The best order of 7 unequal ions in a linear harmonic trap

7 classical particles move on the x axis: 2 of kind A (charge q = 1, trap energy 0.5x²), 4 of kind B (charge q = 1, trap energy 2x²) and 1 of kind C (charge q = 4, trap energy 1.5x²). A pair at distance r adds qq′/r. Find the order in the ground state, and enclose its energy E₀.

Bounds, including the cost of other orders, are rounded outwards (lower ones down, upper ones up), and the closest rival's energy down and its slack up. Percentages come from the printed bounds.

Clusters first. Write each trap energy as kx²/2. The k total 21, so Lagrange's identity bounds the trap energy below by Σ_pairs kk′r²/42, and each pair can be minimized alone.
pair | number | energy | best r | minimum
AA | 1 | (1/42)r² + 1/r | 2.759 | 0.5437
AB | 8 | (2/21)r² + 1/r | 1.738 | 0.8631
AC | 2 | (1/14)r² + 4/r | 3.037 | 1.9759
BB | 6 | (8/21)r² + 1/r | 1.095 | 1.3700
BC | 4 | (2/7)r² + 4/r | 1.913 | 3.1365
So E₀ ≥ 32.16. The sum of a triple's three such pair energies has the minimum (certified as below) ABA 2.293 (×4), ACA 4.879 (×1), ABB 3.246 (×12), ABC 6.016 (×8), BBB 4.586 (×4), BBC 8.030 (×6). Each pair lies in 5 triples, and dividing the total by 5 gives E₀ ≥ 33.53. The 35 clusters of 4, divided by 10, give 34.74. The 21 clusters of 5, divided by 10, give 35.84.

In a fixed order each pair energy is convex in x′ − x, so it lies above its tangent at trial positions, a constant force qq′/r². The particles then decouple. With G the net force on one from the others, minimizing kx²/2 − Gx gives E ≥ E_trial − Σ (kx − G)²/(2k) for that whole order. Take AABBBBC at −2.48, −1.65, −0.87, −0.35, 0.15, 0.67, 1.91. For each later particle, a row gives the distance, the pair energy and the force on that particle.
A₁ | 0.83, 1.2048, 1.452 | 1.61, 0.6211, 0.386 | 2.13, 0.4695, 0.22 | 2.63, 0.3802, 0.145 | 3.15, 0.3175, 0.101 | 4.39, 0.9112, 0.208
A₂ | 0.78, 1.2821, 1.644 | 1.3, 0.7692, 0.592 | 1.8, 0.5556, 0.309 | 2.32, 0.431, 0.186 | 3.56, 1.1236, 0.316
B₃ | 0.52, 1.9231, 3.698 | 1.02, 0.9804, 0.961 | 1.54, 0.6494, 0.422 | 2.78, 1.4388, 0.518
B₄ | 0.5, 2, 4 | 1.02, 0.9804, 0.961 | 2.26, 1.7699, 0.783
B₅ | 0.52, 1.9231, 3.698 | 1.76, 2.2727, 1.291
B₆ | 1.24, 3.2258, 2.601
particle | G | kx | slack
A₁ | −2.512 | −2.48 | 0.00051
A₂ | −1.595 | −1.65 | 0.0015
B₃ | −3.569 | −3.48 | 0.00099
B₄ | −1.234 | −1.4 | 0.0034
B₅ | 0.426 | 0.6 | 0.0038
B₆ | 2.767 | 2.68 | 0.00095
C₇ | 5.717 | 5.73 | 2.8×10⁻⁵
The rows' pair energies sum to 3.9043 + 4.1615 + 4.9917 + 4.7503 + 4.1958 + 3.2258, and the trap adds 12.6102. The minimum for AABBBBC is therefore in [37.828, 37.840].

trial for AABBBBC | lower | upper | gap/E₀
equal spacing 0.7 from −2.5, matched to the equilibrium | 18 | 41 | 61%
equilibrium rounded to 0.1 | 34.6 | 38.1 | 9.2%
equilibrium rounded to 0.01 | 37.828 | 37.840 | 0.032%
equilibrium rounded to 0.001 | 37.838642 | 37.838739 | 0.00026%
Measured from the final upper bound, the cluster bounds leave 15%, 11%, 8.2% and 5.3%.

The closest rival, ABBBBCA, taken at −2.1, −1.1, −0.6, −0.1, 0.4, 1.5, 2.8, has the unbalanced forces −0.105, −0.702, 0.851, −0.031, 0.525, −0.191, 0.053, so it can't go below its energy less its slack, 39.497 − 0.200 = 39.297. Certifying all 54 orders (up to reflection) at their equilibria, in interval arithmetic, took 0.08 s. The table has the lowest 14 and the highest two.
rank | order | spacings | E, at least
1 | AABBBBC | 0.84, 0.77, 0.52, 0.49, 0.52, 1.24 | 37.838731
2 | ABBBBCA | 1.01, 0.54, 0.49, 0.51, 1.07, 1.31 | 39.47
3 | ABBBBAC | 1.01, 0.54, 0.49, 0.50, 0.61, 1.12 | 39.49
4 | ABABBBC | 0.97, 0.49, 0.53, 0.49, 0.52, 1.23 | 39.89
5 | ABBBABC | 1.00, 0.53, 0.48, 0.49, 0.49, 1.21 | 40.55
6 | ABBABBC | 1.00, 0.52, 0.46, 0.48, 0.51, 1.23 | 40.64
7 | ACBBBAB | 1.30, 1.07, 0.51, 0.49, 0.55, 0.49 | 42.31
8 | BABBBAC | 0.49, 0.55, 0.48, 0.49, 0.61, 1.12 | 42.33
9 | BAABBBC | 0.46, 0.51, 0.52, 0.48, 0.51, 1.23 | 42.95
10 | AACBBBB | 0.79, 1.10, 0.96, 0.50, 0.49, 0.55 | 42.99
11 | ACABBBB | 1.27, 1.00, 0.55, 0.48, 0.49, 0.55 | 43.04
12 | BBBBAAC | 0.55, 0.48, 0.48, 0.53, 0.57, 1.08 | 43.11
13 | ACBBABB | 1.30, 1.07, 0.50, 0.48, 0.45, 0.53 | 43.41
14 | BBABBAC | 0.53, 0.45, 0.48, 0.49, 0.61, 1.11 | 43.43
53 | BBAACBB | 0.50, 0.41, 0.45, 0.79, 0.73, 0.52 | 54.19
54 | BBACABB | 0.50, 0.43, 0.78, 0.78, 0.43, 0.50 | 54.34
The first equilibrium's energy is at most 37.838732. So 37.838731 ≤ E₀ ≤ 37.838732, and the ground state is AABBBBC. Any inequivalent order costs at least 1.6 more, about 4.2% of E₀.